Bounds on the magnetization curve of the mixed-spin (1/2, 1) Heisenberg antiferromagnet on a bond-depleted simple cubic lattice, J = (3/4, 1, 1/4, 1)

Spins 1/2 (A sites) and 1 (B sites) sit on an infinite simple cubic lattice with 1/3 of its bonds removed. Its 3D cell has four sites (A1, A2, B1, B2), and B1(−1,0,0) is B1 shifted by (−1,0,0) cells. Each cell's eight bonds form four symmetry classes:
class 1, J₁ = 3/4: A1–B1, A2–B2 (making dimers)
class 2, J₂ = 1: A1–B1(−1,0,0), A2–B2(−1,0,0) (making dimers)
class 3, J₃ = 1/4: A1–B1(0,0,1), A2–B2(0,0,−1) (making dimers)
class 4, J₄ = 1: A1–A2, A1–A2(0,1,0) (making chains)
H = Σ J Sᵢ·Sⱼ − h Σ Sᶻᵢ counts each bond once, with ħ = 1. Bound the ground-state energy per site e at every h ≥ 0, and the field h* at which all spins become polarized.

Decimal bounds and ranges are rounded outwards (lower ends down, upper ends up). Gaps come from the rounded bounds.

Let c₁, c₂, c₃, c₄ be the mean of ⟨S·S⟩ over each class, and m that of ⟨Sᶻ⟩, which by site letter is m = (1/2)m(A) + (1/2)m(B). Then e = (3/8)c₁ + (1/2)c₂ + (1/8)c₃ + (1/2)c₄ − hm. A piece with total spin T has Tᶻ ≤ T, so any rising line under its levels, plotted against T, is an operator inequality in Tᶻ. Averaged over the piece's symmetry copies, it holds for these means in any state. S₁, S₂, … are a piece's spins as listed, and a sum of spins shares its letter with its quantum number.

The bond A1–B1 has levels −1, 1/2 at T = 1/2, 3/2, so c₁ ≥ max[−1, (3/2)m(A) + (3/2)m(B) − 7/4].
The bond A1–B1(−1,0,0) likewise gives c₂ ≥ max[−1, (3/2)m(A) + (3/2)m(B) − 7/4].
The bond A1–B1(0,0,1) likewise gives c₃ ≥ max[−1, (3/2)m(A) + (3/2)m(B) − 7/4].
The bond A1–A2 has levels −3/4, 1/4 at T = 0, 1, so c₄ ≥ max[−3/4, 2m(A) − 3/4].
(a) On the four-arm star {A1, A2, A2(0,1,0), B1, B1(−1,0,0)}, K = S₂+S₃+S₄+S₅ and T = S₁+K give S₁·K = (1/2)T(T+1) − (1/2)K(K+1) − 3/8. Its lowest level for each T is −1, −3/2, −2, 3/2 at T = 1/2, 3/2, 5/2, 7/2, and Tᶻ averages to 3m(A) + 2m(B). So
  c₁ + c₂ + 2c₄ ≥ max[−2, (21/2)m(A) + 7m(B) − 43/4].
(b) On the two-arm star {A1, B1, B1(−1,0,0)}, K = S₂+S₃ and T = S₁+K give S₁·K = (1/2)T(T+1) − (1/2)K(K+1) − 3/8. Its lowest level for each T is −1, −3/2, 1 at T = 1/2, 3/2, 5/2, and Tᶻ averages to m(A) + 2m(B). So
  c₁ + c₂ ≥ max[−3/2, (5/2)m(A) + 5m(B) − 21/4].
(c) On the two-arm star {A1, A2, A2(0,1,0)}, K = S₂+S₃ and T = S₁+K give S₁·K = (1/2)T(T+1) − (1/2)K(K+1) − 3/8. Its lowest level for each T is −1, 1/2 at T = 1/2, 3/2, and Tᶻ averages to 3m(A). So
  2c₄ ≥ max[−1, (9/2)m(A) − 7/4].
(d) On the five-arm star {A1, A2, A2(0,1,0), B1, B1(−1,0,0), B1(0,0,1)}, K = S₂+…+S₆ and T = S₁+K give S₁·K = (1/2)T(T+1) − (1/2)K(K+1) − 3/8. Its lowest level for each T is −1, −3/2, −2, −5/2, 2 at T = 1/2, 3/2, 5/2, 7/2, 9/2, and Tᶻ averages to 3m(A) + 3m(B). So
  c₁ + c₂ + c₃ + 2c₄ ≥ max[−5/2, (27/2)m(A) + (27/2)m(B) − 73/4].

Minimizing e under these, with c₁ ≤ 1/2, c₂ ≤ 1/2, c₃ ≤ 1/2, c₄ ≤ 1/4, |m(A)| ≤ 1/2 and |m(B)| ≤ 1, gives a broken line:
h | optimal c₁, c₂, c₃, c₄ | optimal m(A), m(B) | e ≥
0 to 3/8 | −1/2, −1, −1/2, −1/4 | −1/2, 1 | −7/8 − (1/4)h
3/8 to 9/8 | −3/4, −3/4, −1/2, −1/4 | −1/6, 5/6 | −27/32 − (1/3)h
9/8 to 3 | −1/2, −1/2, −1/2, −1/2 | −1/30, 13/15 | −3/4 − (5/12)h
3 to 9/2 | −13/64, −13/64, −13/64, −1/2 | 1/8, 29/32 | −29/64 − (33/64)h
9/2 to 37/8 | 1/8, −1/16, −1/16, −1/2 | 1/8, 1 | −31/128 − (9/16)h
above 37/8 | 1/2, 1/2, 1/2, 1/4 | 1/2, 1 | 5/8 − (3/4)h
As e is concave in h, and its slope is at least −3/4, only the corners need proof, each by a positive combination of the inequalities. For example:
  h = 0: e = (1/8)c₂ + (1/8)(c₁ + c₂ + 2c₄) + (1/8)(c₁ + c₂) + (1/8)(c₁ + c₂ + c₃ + 2c₄) ≥ −1/8 − 1/4 − 3/16 − 5/16 = −7/8
  h = 3: e = (3/16)(2c₁ − 3m(A) − 3m(B)) + (1/4)(2c₂ − 3m(A) − 3m(B)) + (1/16)(2c₃ − 3m(A) − 3m(B)) + (1/2)c₄ ≥ −21/32 − 7/8 − 7/32 − 1/4 = −2
  h = 37/8: e = (1/16)(−m(B)) + (1/16)(2c₂ − 3m(A) − 3m(B)) + (1/16)(2c₃ − 3m(A) − 3m(B)) + (1/2)(c₄ − 2m(A)) + (3/16)(2c₁ + 2c₂ − 5m(A) − 10m(B)) ≥ −1/16 − 7/32 − 7/32 − 3/8 − 63/32 = −91/32

Trial states give upper bounds. In the cone state the spins have azimuth 0° at A1, 180° at A2, 180° at B1, 0° at B2 in every cell, and one polar angle θ. So e ≤ −(5/8) sin²θ + (5/8) cos²θ − (3/4)h cos θ, which is least at cos θ = (3/10)h, up to 1.
State 1 has A1 and B2 down and the rest up: c₁ = −1/2, c₂ = −1/2, c₃ = −1/2, c₄ = −1/4 and m = 0, so e ≤ −5/8.
State 2 has A1 down and the rest up: c₁ = 0, c₂ = 0, c₃ = 0, c₄ = −1/4 and m = 1/2, so e ≤ −1/8 − (1/2)h.
State 3 has all spins up: c₁ = 1/2, c₂ = 1/2, c₃ = 1/2, c₄ = 1/4 and m = 3/4, so e ≤ 5/8 − (3/4)h.

The pieces are added one at a time below. Gaps are relative to 0.625, the size of the trial energy at h = 0. The last column is what the inequalities allow once e is at most the trial energy, before that is rounded.
h | e ≥ from bonds | with (a) | with (b) | with (c) | with (d) | e ≤ | gap | m over its saturated value
0 | −1.375 | −1.000 | −0.938 | −0.938 | −0.875 | −0.625 (state 1) | 40% | ≤ 0.62
1 | −1.625 | −1.250 | −1.209 | −1.209 | −1.178 | −0.737 (cone) | 71% | ≤ 0.78
2 | −1.875 | −1.625 | −1.609 | −1.584 | −1.584 | −1.125 (state 2) | 73% | 0.16 to 0.88
3 | −2.125 | −2.125 | −2.077 | −2.000 | −2.000 | −1.637 (cone) | 58% | 0.33 to 0.99
4 | −2.625 | −2.625 | −2.545 | −2.516 | −2.516 | −2.375 (state 3) | 23% | 0.53 to 1.00

Above h = 37/8 the lower bound equals the polarized state's energy, so h* ≤ 37/8. The cone is lower than that state up to h = 10/3. Small tilts εu, with u = −7, 7, 2, −2 on A1, A2, B1, B2, do better. As Σ(uᵢ − uⱼ)² is 162, 162, 162 and 392 by class, they change a cell's energy by ε²/2 times hΣSᵢuᵢ² − ΣJSᵢSⱼ(uᵢ − uⱼ)² = 57h − 260, which is negative for h < 260/57. So 4.561 ≤ h* ≤ 4.625.